Stacking of close-packed layers, with J₁, J₂, J₃, J₅ and K

An infinite stack of close-packed layers has each layer in position A, B or C, unlike the one below. Let σᵢ = +1 if the step to layer i is A→B, B→C or C→A, and −1 otherwise. The energy is the sum over i of w = −J₁σᵢ₋₁σᵢ − J₂σᵢ₋₂σᵢ − J₃σᵢ₋₃σᵢ − J₅σᵢ₋₅σᵢ − Kσᵢ₋₄σᵢ₋₃σᵢ₋₁σᵢ. Bound the least energy per layer, E₀, over all sequences, for (J₁, J₂, J₃, J₅, K) = (−3, 1, −1, 4, −3), (−1, −7, −5, −4, 3) and (−1, 1, 2, −1, −2).

Call a layer h if its two neighbours have the same position, and c otherwise. Then σ changes sign exactly at the h layers, so the letters fix every term. A sequence is a walk v → v′ on 16 states, the last four symbols, and w(x) is the cost of appending x. For any function u, u(v′) − u(v) telescopes, so E₀ ≥ min [w + u(v′) − u(v)] over all steps. Any cycle's mean cost is an upper bound, and the best u reaches the minimum mean cycle.

For (−3, 1, −1, 4, −3), no step is cheaper than appending h to hchh, so E₀ ≥ −3 − 1 − 1 − 4 − 3 = −12. Let fₖ(v) = min [w + fₖ₋₁(v′)], with f₀ = 0, be the least cost of k steps from v.

v | w(c) | w(h) | f₁ | f₂ | f₃ | f₄
cccc | 2 | −2 | −2 | −12 | −16 | −22
ccch | 10 | −10 | −10 | −14 | −20 | −22
cchc | 8 | −8 | −8 | −12 | −16 | −22
cchh | 4 | −4 | −4 | −10 | −12 | −16
chcc | 4 | −4 | −4 | −6 | −16 | −20
chch | −4 | 4 | −4 | −8 | −14 | −16
chhc | −6 | 6 | −6 | −10 | −20 | −30
chhh | 6 | −6 | −6 | −8 | −10 | −14
hccc | 10 | −10 | −10 | −20 | −24 | −30
hcch | 2 | −2 | −2 | −6 | −12 | −14
hchc | 0 | 0 | 0 | −4 | −8 | −16
hchh | 12 | −12 | −12 | −18 | −20 | −22
hhcc | −4 | 4 | −4 | −14 | −24 | −28
hhch | 4 | −4 | −4 | −16 | −22 | −24
hhhc | 2 | −2 | −2 | −6 | −18 | −24
hhhh | −2 | 2 | −2 | −4 | −8 | −20

Cutting the walk into free pieces of k steps gives E₀ ≥ min fₖ/k = −12, −10, −8, −15/2. Karp's algorithm finds the cycle (ccchh) = 5H, which gives E₀ ≤ −26/5, leaving gaps of 61%, 43%, 25%, 21%. Gaps are relative to the full range of the energy per layer, from the minimum to the maximum mean cycle, 56/5. Take u = min [fₖ + (26/5)k] over k = 0 to 4. Then no excess Δ = w + u(v′) − u(v) + 26/5 is negative:

v | u | Δ(c) | Δ(h)
cccc | −8/5 | 36/5 | 0
ccch | −24/5 | 86/5 | 0
cchc | −14/5 | 78/5 | 0
cchh | 0 | 0 | 2/5
chcc | −2/5 | 0 | 8/5
chch | 0 | 6/5 | 8/5
chhc | −46/5 | 0 | 14
chhh | −4/5 | 44/5 | 0
hccc | −48/5 | 116/5 | 0
hcch | 0 | 22/5 | 16/5
hchc | 0 | 24/5 | 26/5
hchh | −38/5 | 78/5 | 0
hhcc | −42/5 | 0 | 88/5
hhch | −32/5 | 78/5 | 0
hhhc | −16/5 | 2 | 0
hhhh | 0 | 0 | 36/5

Δ vanishes along cchh → chhc → hhcc → hccc → ccch → cchh, which repeats (ccchh), the polytype 5H with layers ABCAB, so E₀ = (3K − J₁ − J₂ − J₃ − 5J₅)/5 = −26/5. The only other such cycle, (chhhh) = 15R, shares no state with it, so there is no residual entropy. Now vary K alone. As E₀ is concave, certificates at the crossings and limits (not shown) prove the whole table.

a ground state | E₀ | range
(ccchhh) = 12H | (3K − 1)/3 | K ≤ −25/3
(ccchhhh) = 7H | (5K − 19)/7 | −25/3 ≤ K ≤ −6
(ccchh) = 5H | (3K − 17)/5 | −6 ≤ K ≤ −3
(chhhh) = 15R | (−29 − K)/5 | −3 ≤ K ≤ 6
(c) = 3C | −1 − K | K ≥ 6

For (−1, −7, −5, −4, 3), no step is cheaper than appending h to hhcc, so E₀ ≥ −1 − 7 − 5 − 4 − 3 = −20.

v | w(c) | w(h) | f₁ | f₂ | f₃ | f₄
cccc | 14 | −14 | −14 | −32 | −36 | −48
ccch | −18 | 18 | −18 | −22 | −34 | −44
cchc | −4 | 4 | −4 | −16 | −26 | −30
cchh | 0 | 0 | 0 | −10 | −22 | −26
chcc | 12 | −12 | −12 | −22 | −26 | −38
chch | −4 | 4 | −4 | −8 | −14 | −26
chhc | 10 | −10 | −10 | −22 | −26 | −30
chhh | −2 | 2 | −2 | −4 | −20 | −30
hccc | 6 | −6 | −6 | −24 | −28 | −40
hcch | −10 | 10 | −10 | −14 | −26 | −36
hchc | 4 | −4 | −4 | −8 | −18 | −22
hchh | −8 | 8 | −8 | −18 | −30 | −34
hhcc | 20 | −20 | −20 | −30 | −34 | −46
hhch | −12 | 12 | −12 | −16 | −20 | −30
hhhc | 2 | −2 | −2 | −18 | −28 | −32
hhhh | 6 | −6 | −6 | −12 | −18 | −24

So E₀ ≥ min fₖ/k = −20, −16, −12, −12. Karp's algorithm finds the cycle (cch) = 6H, which gives E₀ ≤ −26/3, leaving gaps of 50%, 32%, 15%, 15%. Gaps are relative to the full range, 68/3. Take u = min [fₖ + (26/3)k] over k = 0 to 4. Then no excess Δ = w + u(v′) − u(v) + 26/3 is negative:

v | u | Δ(c) | Δ(h)
cccc | −44/3 | 68/3 | 0
ccch | −28/3 | 0 | 36
cchc | 0 | 0 | 38/3
cchh | 0 | 4 | 26/3
chcc | −14/3 | 56/3 | 0
chch | 0 | 14/3 | 26/3
chhc | −14/3 | 32/3 | 0
chhh | 0 | 14/3 | 32/3
hccc | −20/3 | 20/3 | 0
hcch | −4/3 | 0 | 20
hchc | 0 | 8 | 14/3
hchh | −4 | 0 | 62/3
hhcc | −38/3 | 104/3 | 0
hhch | −10/3 | 0 | 20
hhhc | −2 | 0 | 16/3
hhhh | 0 | 38/3 | 8/3

Δ vanishes along hcch → cchc → chcc → hcch, which repeats (cch), the polytype 6H with layers ABCACB, so E₀ = (J₂ + 3J₃ − J₁ − J₅ − 3K)/3 = −26/3. No other cycle ties. A cheapest fault, …(cch) ccchcch (cch)…, pays 56/3 on chcc → hccc. Now vary J₅ alone.

a ground state | E₀ | range
(h) = 2H | J₅ − 2 | J₅ ≤ −6
(cch) = 6H | (−30 − J₅)/3 | −6 ≤ J₅ ≤ 18/5
(cchch) = 15R | (−38 − 5J₅)/5 | J₅ ≥ 18/5

For (−1, 1, 2, −1, −2), no step is cheaper than appending h to hcch, so E₀ ≥ −1 − 1 − 2 − 1 − 2 = −7.

v | w(c) | w(h) | f₁ | f₂ | f₃ | f₄ | f₅ | f₆
cccc | 1 | −1 | −1 | −6 | −9 | −12 | −13 | −16
ccch | 5 | −5 | −5 | −8 | −11 | −12 | −15 | −16
cchc | 3 | −3 | −3 | −6 | −7 | −10 | −11 | −14
cchh | 3 | −3 | −3 | −6 | −7 | −10 | −11 | −14
chcc | −5 | 5 | −5 | −6 | −9 | −12 | −15 | −18
chch | 3 | −3 | −3 | −4 | −7 | −8 | −11 | −12
chhc | 1 | −1 | −1 | −2 | −5 | −8 | −9 | −12
chhh | −3 | 3 | −3 | −4 | −7 | −8 | −11 | −14
hccc | −1 | 1 | −1 | −4 | −7 | −10 | −13 | −14
hcch | 7 | −7 | −7 | −10 | −13 | −14 | −17 | −18
hchc | 5 | −5 | −5 | −8 | −9 | −12 | −13 | −16
hchh | 1 | −1 | −1 | −4 | −5 | −8 | −9 | −12
hhcc | −3 | 3 | −3 | −4 | −7 | −10 | −13 | −16
hhch | 1 | −1 | −1 | −4 | −7 | −8 | −11 | −12
hhhc | −1 | 1 | −1 | −4 | −5 | −8 | −11 | −14
hhhh | −1 | 1 | −1 | −2 | −5 | −6 | −9 | −12

So E₀ ≥ min fₖ/k = −7, −5, −13/3, −7/2, −17/5, −3. Karp's algorithm finds the cycle (cccchhh) = 14H, which gives E₀ ≤ −17/7, leaving gaps of 62%, 35%, 26%, 14%, 13%, 7.7%. Gaps are relative to the full range, 52/7. Take u = min [fₖ + (17/7)k] over k = 0 to 6. Then no excess Δ = w + u(v′) − u(v) + 17/7 is negative:

v | u | Δ(c) | Δ(h)
cccc | −16/7 | 24/7 | 0
ccch | −26/7 | 10 | 0
cchc | −8/7 | 22/7 | 0
cchh | −8/7 | 46/7 | 0
chcc | −24/7 | 0 | 36/7
chch | −4/7 | 20/7 | 0
chhc | 0 | 2 | 10/7
chhh | −4/7 | 0 | 6
hccc | −6/7 | 0 | 4/7
hcch | −40/7 | 14 | 0
hchc | −22/7 | 50/7 | 0
hchh | 0 | 24/7 | 6/7
hhcc | −10/7 | 0 | 8/7
hhch | 0 | 2/7 | 10/7
hhhc | 0 | 0 | 24/7
hhhh | 0 | 10/7 | 24/7

Δ vanishes along chhh → hhhc → hhcc → hccc → cccc → ccch → cchh → chhh, which repeats (cccchhh), the polytype 14H with layers ABCABCBCBACBAB, so E₀ = (3J₅ + 5K − J₁ − 3J₂ − J₃)/7 = −17/7. No other cycle ties. A cheapest fault, …(cccchhh) ccchhh (cccchhh)…, pays 4/7 on hccc → ccch. Now vary J₃ alone.

a ground state | E₀ | range
(h) = 2H | J₃ − 1 | J₃ ≤ −2
(cchhh) = 10H | (J₃ − 13)/5 | −2 ≤ J₃ ≤ 4/3
(cccchhh) = 14H | (−15 − J₃)/7 | 4/3 ≤ J₃ ≤ 17/4
(chchh) = 10H | (−1 − 3J₃)/5 | 17/4 ≤ J₃ ≤ 14/3
(chh) = 9R | (5 − 3J₃)/3 | J₃ ≥ 14/3